Local energies of the spin-1 XYZ J₁–J₂ chain with a field along z

Each site n ∈ ℤ has a spin Sₙ of length 1 (ħ = 1), and

H = Σₙ [−SˣₙSˣₙ₊₁ − 0.5 (SʸₙSʸₙ₊₁ + SʸₙSʸₙ₊₂) − 1.5 (SᶻₙSᶻₙ₊₁ + SᶻₙSᶻₙ₊₂) − SˣₙSˣₙ₊₂ − Sᶻₙ].

Bound the ground-state energy per site, e, by Barta's inequality with Jastrow functions.

Bounds are rounded outwards (lower ones down, upper ones and ⟨H⟩ up). Gaps come from the printed bounds.

No off-diagonal element in the z basis is positive. The ground state is then nonnegative, so for any ψ > 0, e is an average of the local energy Hψ/ψ per site over configurations, and at least its minimum. For spins of length s and z component m, put ψ = φ Π √binomial(2s, s + m). A step from m to m ± 1 then contributes s ∓ m in place of a square root. In patterns, +, 0 and − are m = 1, 0 and −1.

For φ = 1 the local energy is −5 on the repeated pattern +, −2 on 0, −3 on −, −10/3 on ++0 and −3.75 on +++0, and a search of all patterns finds nothing lower than −5.

For φ = Πₙ u^(Sᶻₙ) v^((Sᶻₙ)²), lowering Sᶻₙ and lowering Sᶻₙ₊₁ multiplies φ by u⁻² v^(−2Sᶻₙ − 2Sᶻₙ₊₁ + 2); lowering Sᶻₙ and raising Sᶻₙ₊₁, by v^(−2Sᶻₙ + 2Sᶻₙ₊₁ + 2); lowering Sᶻₙ and lowering Sᶻₙ₊₂, by u⁻² v^(−2Sᶻₙ − 2Sᶻₙ₊₂ + 2); lowering Sᶻₙ and raising Sᶻₙ₊₂, by v^(−2Sᶻₙ + 2Sᶻₙ₊₂ + 2) (with the values before the move).

pattern | local energy | at u = 5/3, v = 4/3
+ | −4 − u⁻²v⁻² | −4.2025
0 | −0.25(u⁻²v² + u²v²) − 1.5v² | −4.0612
− | −2 − u²v⁻² | −3.5625
+0 | −2 − 0.25(u⁻²v⁻² + u⁻²) − 0.0625(u⁻²v² + u²v²) − 0.375v² | −3.1559

Each piece of the local energy depends on at most three consecutive spins, so a configuration is a path through overlapping words, and the lowest is a cycle. The table shows a few, including the lowest from a search of them all, the pattern +, so e ≥ −4.2025.

For φ = Πₙ u^(Sᶻₙ) v^((Sᶻₙ)²) w^(SᶻₙSᶻₙ₊₁), lowering Sᶻₙ and lowering Sᶻₙ₊₁ multiplies φ by u⁻² v^(−2Sᶻₙ − 2Sᶻₙ₊₁ + 2) w^(−Sᶻₙ₋₁ − Sᶻₙ − Sᶻₙ₊₁ − Sᶻₙ₊₂ + 1); lowering Sᶻₙ and raising Sᶻₙ₊₁, by v^(−2Sᶻₙ + 2Sᶻₙ₊₁ + 2) w^(−Sᶻₙ₋₁ + Sᶻₙ − Sᶻₙ₊₁ + Sᶻₙ₊₂ − 1); lowering Sᶻₙ and lowering Sᶻₙ₊₂, by u⁻² v^(−2Sᶻₙ − 2Sᶻₙ₊₂ + 2) w^(−Sᶻₙ₋₁ − 2Sᶻₙ₊₁ − Sᶻₙ₊₃); lowering Sᶻₙ and raising Sᶻₙ₊₂, by v^(−2Sᶻₙ + 2Sᶻₙ₊₂ + 2) w^(−Sᶻₙ₋₁ + Sᶻₙ₊₃).

pattern | local energy | at u = 2, v = 5/4, w = 9/7
+ | −4 − 0.5(u⁻²v⁻²w⁻⁴ + u⁻²v⁻²w⁻³) | −4.06692
0 | −0.125(u⁻²v² + u⁻²v²w + u²v² + u²v²w) − 0.75(v²w⁻¹ + v²) | −3.9807
− | −2 − 0.5(u²v⁻²w⁻⁴ + u²v⁻²w⁻³) | −3.0707
+0 | −1.25 − 0.25(u⁻²v⁻² + u⁻²w⁻¹) − 0.0625(u⁻²v²w⁻⁴ + u²v²w⁴) − 0.75w − 0.375v² | −3.9652
+− | −0.25(u⁻²v⁻²w⁴ + u²v⁻²w⁴) − 1.5v⁻²w³ | −3.8985

With words of five spins, the search finds no cycle below the pattern +, so e ≥ −4.0670.

For φ = Πₙ u^(Sᶻₙ) v^((Sᶻₙ)²) w^(SᶻₙSᶻₙ₊₁) t^(SᶻₙSᶻₙ₊₂):

pattern | local energy | at u = 3/2, v = 6/5, w = 3/2, t = 4/3
+ | −4 − 0.5(u⁻²v⁻²w⁻⁴t⁻³ + u⁻²v⁻²w⁻³t⁻⁴) | −4.02733
0 | −0.125(u⁻²v²t + u⁻²v²w + u²v²t + u²v²w) − 0.75(v²w⁻¹ + v²t⁻¹) | −2.9042
− | −2 − 0.5(u²v⁻²w⁻⁴t⁻³ + u²v⁻²w⁻³t⁻⁴) | −2.1383
+0 | −1.25 − 0.25(u⁻²v⁻²t⁻³ + u⁻²w⁻¹t⁻²) − 0.0625(u⁻²v²w⁻⁴t + u²v²w⁴t) − 0.75wt⁻² − 0.375v²t⁻¹ | −3.7394
+00 | −1/3 − (1/6)(u⁻²w⁻¹ + u⁻²t⁻¹) − (1/24)(u⁻²v²w⁻²t⁻¹ + u⁻²v²w⁻¹t⁻² + u²v²w²t³ + u²v²w³t²) − 0.5(t + w) − 0.25(v²w⁻¹ + v²t⁻¹) | −3.9138

With words of seven spins, the search finds no cycle below the pattern +, so e ≥ −4.0274.

A matrix-product state of bond dimension 16 gives e ≤ −4.0133. Each row below optimizes one factor for every product of z components of its type. The factors printed above were simplified, so a row of the same type can do better. A gap is the distance to −4.0133 as a fraction of |e| ≈ 4.0133.

products | factors | e ≥ | gap | some lowest patterns | ⟨H⟩ in ψ | time
one site | 2 | −4.164 | 3.8% | +, 0, − | −3.042 | 0.01 s
pairs, distance ≤ 1 | 3 | −4.063 | 1.2% | +, 0, +0 | −3.633 | 0.02 s
pairs, distance ≤ 2 | 4 | −4.025 | 0.29% | +, +0, +00 | −3.894 | 0.07 s
pairs, distance ≤ 3 | 5 | −4.0193 | 0.15% | +, +0, ++00 | −3.921 | 0.3 s
degree ≤ 4, distance ≤ 2 | 14 | −4.0196 | 0.16% | +, −, +0 | −3.922 | 0.3 s
degree ≤ 4, distance ≤ 3 | 27 | −4.0170 | 0.092% | +, 0, 0− | −3.941 | 3 s

So local energies and that state give −4.0170 ≤ e ≤ −4.0133. The lower bound comes from the optimized factors of the row “degree ≤ 4, distance ≤ 3”, by a separate certificate that is not printed. For comparison, locally translation-invariant density matrices on four spins give e ≥ −4.025 (0.07 s), a gap of 0.0117, which is 3.2 times wider than the 0.0037 of local energies.